Zero-point isotope shift between ⁷⁴Ge⁷²Ge and ⁷⁴Ge₂

The ³Σ⁻ state of ⁷⁴Ge⁷²Ge, not rotating and with electron spin ignored, is modelled in cm⁻¹ on the whole line by

H = −0.665907 d²/dx² + V, V = 33410y² − 1100y³ + 1200y⁴ − 700y⁵, y = 1 − e⁻ˣ < 1.

Here x = 1.2(r − 2.381) for a bond length r in Å, and the reduced mass 36.454 u gives the kinetic coefficient K = 0.665907. V was fitted to CCSD(T)/def2-TZVPP energies from 2.17 to 2.75 Å (rms error 0.6 cm⁻¹ about its unrounded minimum) and made to keep a single well outside that range; the rounded numbers define H.

For ⁷⁴Ge₂ (reduced mass 36.9606 u) V is the same and K = 0.65678. With E(K) the lowest eigenvalue, bound Δ = E(0.665907) − E(0.65678), and the rms spread of r in ⁷⁴Ge⁷²Ge. All claims are about this model, not about experiment.

Bounds, including derived ones and any figure marked "at least", are rounded outwards (lower ones down, upper ones up). Percentages of Δ come from the printed bounds, and ⟨V⟩ is the printed upper bound less the kinetic energy.

Sturm's theorem gives V ≥ 32810y², a Morse curve, so at each K used below

E(K) ≥ √(32810K) − K/4.

This is 147.64 for ⁷⁴Ge⁷²Ge and 146.63 for ⁷⁴Ge₂. The state exp(−px − be⁻ˣ) has kinetic energy Kp/2. For ⁷⁴Ge⁷²Ge, p = 223.48 and b = 224 give 74.408448 and ⟨V⟩ ≈ 74.594624, so E ≤ 149.003072, with energy variance 0.09642. For ⁷⁴Ge₂, p = 225.07 and b = 225.6 give 73.910737 and ⟨V⟩ ≈ 74.068736, so E ≤ 147.979473, with energy variance 0.09037. From V ≥ 32800y², the next levels are at least 441.8 and 438.8. Temple's inequality subtracts 0.09642/292.80 and 0.09037/290.82, leaving the lower bounds 149.002742 and 147.979161.

Subtracting gives −0.4 ≤ Δ ≤ 2.4 with the Morse bound, which does not even fix the sign. But H is linear in K, so E(K) is concave, and the slope Δ/0.009127 lies between those of chords reaching a distance h further out on either side, to fictitious masses. Errors in E are then multiplied by 0.009127/h, while curvature costs more as h grows. With h = 0.1, the Morse formula gives E(0.765907) ≥ 158.33 and E(0.55678) ≥ 135.01, so

(158.33 − 149.003072)/0.1 ≤ Δ/0.009127 ≤ (147.979473 − 135.01)/0.1, or 0.85 ≤ Δ ≤ 1.19.

The table repeats this with three grades of bound on E, each also calculated at the fictitious masses. The last multiplies the trial state by a sextic in y (5 ms per mass), which gives [149.0029560, 149.0029561] and [147.9793621, 147.9793622] for the two real ones.

Δ from | Morse | Temple | Temple, 7 functions
subtraction | [−0.4, 2.4] | [1.02326, 1.02392] | [1.0235938, 1.0235940]
h = 0.3 | [0.87, 1.22] | [0.92, 1.19] | [0.92, 1.19]
h = 0.1 | [0.85, 1.19] | [0.984, 1.070] | [0.984, 1.070]
h = 0.03 | [0.58, 1.45] | [1.008, 1.040] | [1.008, 1.040]
h = 0.007 | [−0.8, 2.8] | [1.016, 1.031] | [1.017, 1.030]
h = 0.001 | [−12, 14] | [1.016, 1.031] | [1.0196, 1.0276]

With the Morse bound, chords at h = 0.1 narrow the width from 274% of Δ to 33%. With Temple's, subtraction (0.064% of Δ) beats the best chords (1.5%, at h = 0.007). With 7 functions, subtraction (2.0×10⁻⁵% of Δ) beats the best chords (0.78%, at h = 0.001). The table's best ends give 1.0235938 ≤ Δ ≤ 1.0235940 cm⁻¹. The harmonic rule √33410·(√0.665907 − √0.65678) = 1.025712 is too high by at least 0.0021; less the Morse term 0.009127/4 it is 1.023430, too low by at least 0.00016.

The slope dE/dK is ⟨−d²/dx²⟩. Chords to K = 0.665907 ± 0.0007, with 11 functions, put it between 111.734 and 111.794, so Heisenberg's inequality gives Var x ≥ 1/(4·111.794). In the other direction, the sum rule Σₙ(Eₙ − E₀)|x₀ₙ|² = 0.665907 gives Var x ≤ 0.665907/(E₁ − E₀). From V ≥ 32800y², E₂ ≥ 734, and Lehmann's method with 10 functions proves E₁ − E₀ ≥ 296.985. Dividing by the scale 1.2 Å⁻¹, the rms spread of r in ⁷⁴Ge⁷²Ge lies in [3.9407, 3.9461] pm. A grid solution has 3.9436 pm, with 0.24% of the sum rule beyond n = 1 (both uncertified). The harmonic value 3.93721 pm is too low by at least 0.0034 pm.

Gaps and ratios use the printed bounds unless stated. Intermediate decimals and uncertified values are each rounded from full precision.